Four estimates tested against bounds for the quantum dimer model on a graph of ten sites and 17 bonds

The bonds ⟨ij⟩ are 1–2, 2–3, 2–4, 3–4, 3–5, 3–6, 4–6, 4–7, 5–6, 5–8, 5–9, 6–7, 6–9, 6–10, 7–10, 8–9, 9–10. The states are the coverings of all sites by disjoint bonds. Each way of re-pairing two dimers has amplitude −t, and adds v to the energy of the covering that allows it. On which side of the lowest eigenvalue E₀ do the usual estimates from three moments of a state φ fall?
  (a) t = 3; v = 1; φ is built from a configuration of lowest energy
  (b) t = 2; v = 3; φ is spread over all configurations
  (c) t = 1; v = 2; φ is built from a configuration of lowest energy

Bounds are rounded outwards (lower ones down, upper ones up), while estimates and Ritz values are rounded to the nearest. Percentages come from the rounded numbers as printed.

(a) No off-diagonal element is positive, so by Perron–Frobenius some ground state is nonnegative and has every symmetry. The amplitudes are ψ₁ on [1–2 3–4 5–6 7–10 8–9], ψ₂ on [1–2 3–4 5–8 6–7 9–10], ψ₃ on [1–2 3–4 5–8 6–9 7–10], ψ₄ on [1–2 3–5 4–6 7–10 8–9], ψ₅ on [1–2 3–5 4–7 6–10 8–9], ψ₆ on [1–2 3–6 4–7 5–8 9–10]. On the amplitudes, H acts as
  (Hψ)₁ = 2ψ₁ − 3ψ₃ − 3ψ₄
  (Hψ)₂ = 2ψ₂ − 3ψ₃ − 3ψ₆
  (Hψ)₃ = −3ψ₁ − 3ψ₂ + 2ψ₃
  (Hψ)₄ = −3ψ₁ + 2ψ₄ − 3ψ₅
  (Hψ)₅ = −3ψ₄ + ψ₅
  (Hψ)₆ = −3ψ₂ + ψ₆

φ = (0, 0, 0, 0, 1, 0) has Hφ = (0, 0, 0, −3, 1, 0) and H²φ = (9, 0, 0, −9, 10, 0). Its means of H, H² and H³ are 1, 10, 37, so its energy is η = 1, with variance σ² = 9 and third central moment κ = 9. In the span of φ and Hφ, the Ritz values are η + y ± √(y² + σ²) with y = κ/(2σ²), here 3/2 ± √(1/4 + 9) ≈ −1.541, 4.541, and φ's squared overlap with the lower state is p = [1 + y/√(y² + σ²)]/2 ≈ 0.582.

For any positive ψ, the lowest level is a weighted average of the entry-by-entry ratios Hψ/ψ, as the overlap of ψ with that nonnegative ground state shows. So the least ratio is a lower bound (Barta), while ⟨H⟩ is an upper bound. ψ = (46, 39, 46, 39, 26, 26) gives Hψ = (−163, −138, −163, −138, −91, −91), with ratios of about −3.54, −3.54, −3.54, −3.54, −3.5, −3.5. The least gives E₀ ≥ −163/46 ≥ −3.5435, and ⟨H⟩ = (−7498 − 5382 − 7498 − 5382 − 2366 − 2366)/(2116 + 1521 + 2116 + 1521 + 676 + 676) ≤ −3.5348.

Hence −3.5435 ≤ E₀ ≤ −3.5348, a gap of 0.19% of the trial energy's depth below the best unsymmetrized configuration (at 1). Numerically (uncertified) E₀ ≈ −3.53495, so the lower bound has 98% of the slack.

Set against that enclosure, the estimates from φ (with the Ritz values and p unrounded) are
  Weinstein, η − σ: −2.000, above E₀
  Temple, η − σ²/(β − η) with the upper Ritz value for β: −1.541, above E₀
  Davidson, which multiplies the lower Ritz value's gain on η by 2 − p: −2.603, above E₀
  connected moments, η − σ⁴/κ: −8.000, below E₀
Temple's formula has returned the lower Ritz value, an upper bound: it needs a β that is at most the second level. Weinstein's interval η ± σ always holds some level, but here not the lowest.

(b) Now
  (Hψ)₁ = 6ψ₁ − 2ψ₃ − 2ψ₄
  (Hψ)₂ = 6ψ₂ − 2ψ₃ − 2ψ₆
  (Hψ)₃ = −2ψ₁ − 2ψ₂ + 6ψ₃
  (Hψ)₄ = −2ψ₁ + 6ψ₄ − 2ψ₅
  (Hψ)₅ = −2ψ₄ + 3ψ₅
  (Hψ)₆ = −2ψ₂ + 3ψ₆

φ = (1, 1, 1, 1, 1, 1) has Hφ = (2, 2, 2, 2, 1, 1) and H²φ = (4, 6, 4, 6, −1, −1). Its means of H, H² and H³ are 10/6, 18/6, 38/6, so η = 5/3, with σ² = 2/9 and κ = 16/27. The Ritz values are 3 ± √(16/9 + 2/9) ≈ 1.586, 4.414, and p ≈ 0.971.

ψ = (23, 28, 23, 28, 39, 39) gives Hψ = (36, 44, 36, 44, 61, 61), with ratios of about 1.57, 1.57, 1.57, 1.57, 1.56, 1.56. The least gives E₀ ≥ 61/39 ≥ 1.5641, and ⟨H⟩ = (828 + 1232 + 828 + 1232 + 2379 + 2379)/(529 + 784 + 529 + 784 + 1521 + 1521) = 4439/2834 ≤ 1.5664.

Hence 1.5641 ≤ E₀ ≤ 1.5664, a gap of 0.16% of the trial energy's depth below the best unsymmetrized configuration (at 3). Numerically E₀ ≈ 1.56634, so the lower bound has 97% of the slack.

Set against that enclosure, the estimates from φ (with the Ritz values and p unrounded) are
  Weinstein: 1.195, below E₀
  Temple: 1.586, above E₀
  Davidson: 1.583, above E₀
  connected moments: 1.583, above E₀

(c) Now
  (Hψ)₁ = 4ψ₁ − ψ₃ − ψ₄
  (Hψ)₂ = 4ψ₂ − ψ₃ − ψ₆
  (Hψ)₃ = −ψ₁ − ψ₂ + 4ψ₃
  (Hψ)₄ = −ψ₁ + 4ψ₄ − ψ₅
  (Hψ)₅ = −ψ₄ + 2ψ₅
  (Hψ)₆ = −ψ₂ + 2ψ₆

φ = (0, 0, 0, 0, 1, 0) has Hφ = (0, 0, 0, −1, 2, 0) and H²φ = (1, 0, 0, −6, 5, 0). Its means of H, H² and H³ are 2, 5, 16, so η = 2, with σ² = 1 and κ = 2. The Ritz values are 3 ± √(1 + 1) ≈ 1.586, 4.414, and p ≈ 0.854.

ψ = (21, 32, 21, 32, 60, 60) gives Hψ = (31, 47, 31, 47, 88, 88), with ratios of about 1.48, 1.47, 1.48, 1.47, 1.47, 1.47. The least gives E₀ ≥ 22/15 ≥ 1.4666, and ⟨H⟩ = (651 + 1504 + 651 + 1504 + 5280 + 5280)/(441 + 1024 + 441 + 1024 + 3600 + 3600) = 1487/1013 ≤ 1.4680.

Hence 1.4666 ≤ E₀ ≤ 1.4680, a gap of 0.26% of the trial energy's depth below the best unsymmetrized configuration (at 2). Numerically E₀ ≈ 1.46791, so the lower bound has 94% of the slack.

Set against that enclosure, the estimates from φ (with the Ritz values and p unrounded) are
  Weinstein: 1.000, below E₀
  Temple: 1.586, above E₀
  Davidson: 1.525, above E₀
  connected moments: 1.500, above E₀